Is there a gap in a qutrit chain with the moves 01 ↔ 10 and 02 ↔ 11?

Each site of an infinite chain has the states |0⟩, |1⟩, |2⟩, and H = Σhᵢ, where hᵢ acts on 2 consecutive sites as P₁ + P₂ + P₃, with orthogonal projectors on
P₁: 2|01⟩ − 3|10⟩
P₂: 3|02⟩ − |11⟩
P₃: the span of |20⟩, |21⟩, |22⟩
Bound Δ, the infimum of the positive spectrum over all finite defects and domain walls between zero-energy states.

All bounds are rounded outwards (lower ones down, upper ones up). The percentage width comes from the printed bounds, as does the percentage after “at least”, which is rounded down.

The moves conserve the count N(1) + 2N(2). Up to period 3, the repeating pattern on which no term acts is 0.

Upper bounds. H maps a finite defect in such patterns only to other shapes and positions of it, and any positive level among these is at least Δ (z is the Bloch phase per step, tried at ±1). A search of hundreds of defects for low levels gave this example:
- …000 1 000… only hops, in steps of 1. On it 13H = 13 − 6z − 6z⁻¹. At z = 1 this is 1/13.

On 3 sites, h₁+h₂ splits the strings on which it acts into connected classes:
001 010 100: [[4,−6,0], [−6,13,−6], [0,−6,9]]/13, eigenvalues 0, 7/13, 19/13
002 011 020 101 110: [[117,−39,0,0,0], [−39,53,0,−60,0], [0,0,247,0,−39], [0,−60,0,130,−60], [0,0,−39,−60,103]]/130, characteristic polynomial (x − 1)(4225x⁴ − 16900x³ + 20225x² − 6650x + 36), eigenvalues 0.00551, 0.527, 1, 1.47, …
012 021 102 111: [[40,0,−60,0], [0,247,0,−39], [−60,0,207,−39], [0,−39,−39,26]]/130, characteristic polynomial 1300x⁴ − 5200x³ + 5807x² − 1214x + 36, eigenvalues 0.0355, 0.224, 1.78, 1.96
022 112: [[19,−3], [−3,1]]/10, characteristic polynomial 10x² − 20x + 1, eigenvalues (10 − 3√10)/10, (10 + 3√10)/10
120 (and 4 more with this spectrum): 1
201 210 (and 1 more with this spectrum): [[17,−6], [−6,22]]/13, eigenvalues 1, 2
220 (and 2 more with this spectrum): 2

A short certificate, checked exactly, is M = 0.85{h₁,h₂} + 0.15{h₂,h₃} + {h₁,h₃} + ΣᵢΣ_P aᵢ(P) Pᵢ ≥ 0, where h = ΣP:
projector | a₁, a₂, a₃ | 1 − Σa
P₁ | 0.4, 0.45, 0.08 | 0.07
P₂ | 0.27, 0.6, 0.06 | 0.07
P₃ | 0.01, 0.6, 0.32 | 0.07
The anticommutators have total weight 1 at each distance up to 2, as in H², and farther terms commute and have products ≥ 0. So the translates of M add up to at most H² − 0.07H, and Δ ≥ 0.07.

Lower bounds. Let εₘ be the least nonzero level of m consecutive terms with open ends. Terms more than 1 apart commute, so their products are ≥ 0, and ‖h‖ ≤ 1. Squaring the block and adding its translates, as Knabe did, then gives Δ ≥ (mεₘ − 1)/(m − 1), which no length below makes positive. More flexibly, a semidefinite program makes Σᵢⱼhᵢhⱼ/(m − |i − j|) − γΣhᵢ/m + Y⊗1 − 1⊗Y ≥ 0 on the block, where Y acts on the excited states of m − 1 terms, within each class of strings that they connect. Over all translates Y cancels and only distant products are missing, so H² ≥ γH and Δ ≥ γ.
m | largest matrix | εₘ ≥ | in the class of | unknowns in Y | γ | seconds
2 | 5 | 0.00550 | 002 | 5 | fails (≈ −0.51) | 0.02
3 | 12 | 0.00558 | 0002 | 45 | 0.0769230 | 0.09
4 | 30 | 0.00538 | 00002 | – | not run | 0.04
5 | 76 | 0.00526 | 000002 | – | not run | 0.1
6 | 196 | 0.00520 | 0000002 | – | not run | 0.3

What mattered at m = 3. Each version of that inequality is limited by a worst block state (uncertified), whose products at distance 0, 1, … add up to about the best γ, in units of its energy. With Y = 0 it has 7, 50, 43% of its energy on successive terms, whereas Y forces equal shares.
version | % of its energy in the leading parts of h | products by distance | γ
Y = 0 | P₂: 49, P₃: 45, P₁: 6 | 1.000, −1.492, 0.004 | none
no products beyond distance 1 | P₂: 46, P₃: 34, P₁: 20 | 1.000, −1.120 | none
full | P₁: 100 | 1.0000, −0.9231, ≈0 | 0.0769230

So 0.0769230 ≤ Δ ≤ 1/13, a width of under 0.001% of the upper bound. The level ε₆ ≤ 0.00521, with <1, 1, 2, 9, 48, 40% of its energy on successive terms, lies at least 93% below Δ: the ends put it inside the bulk gap.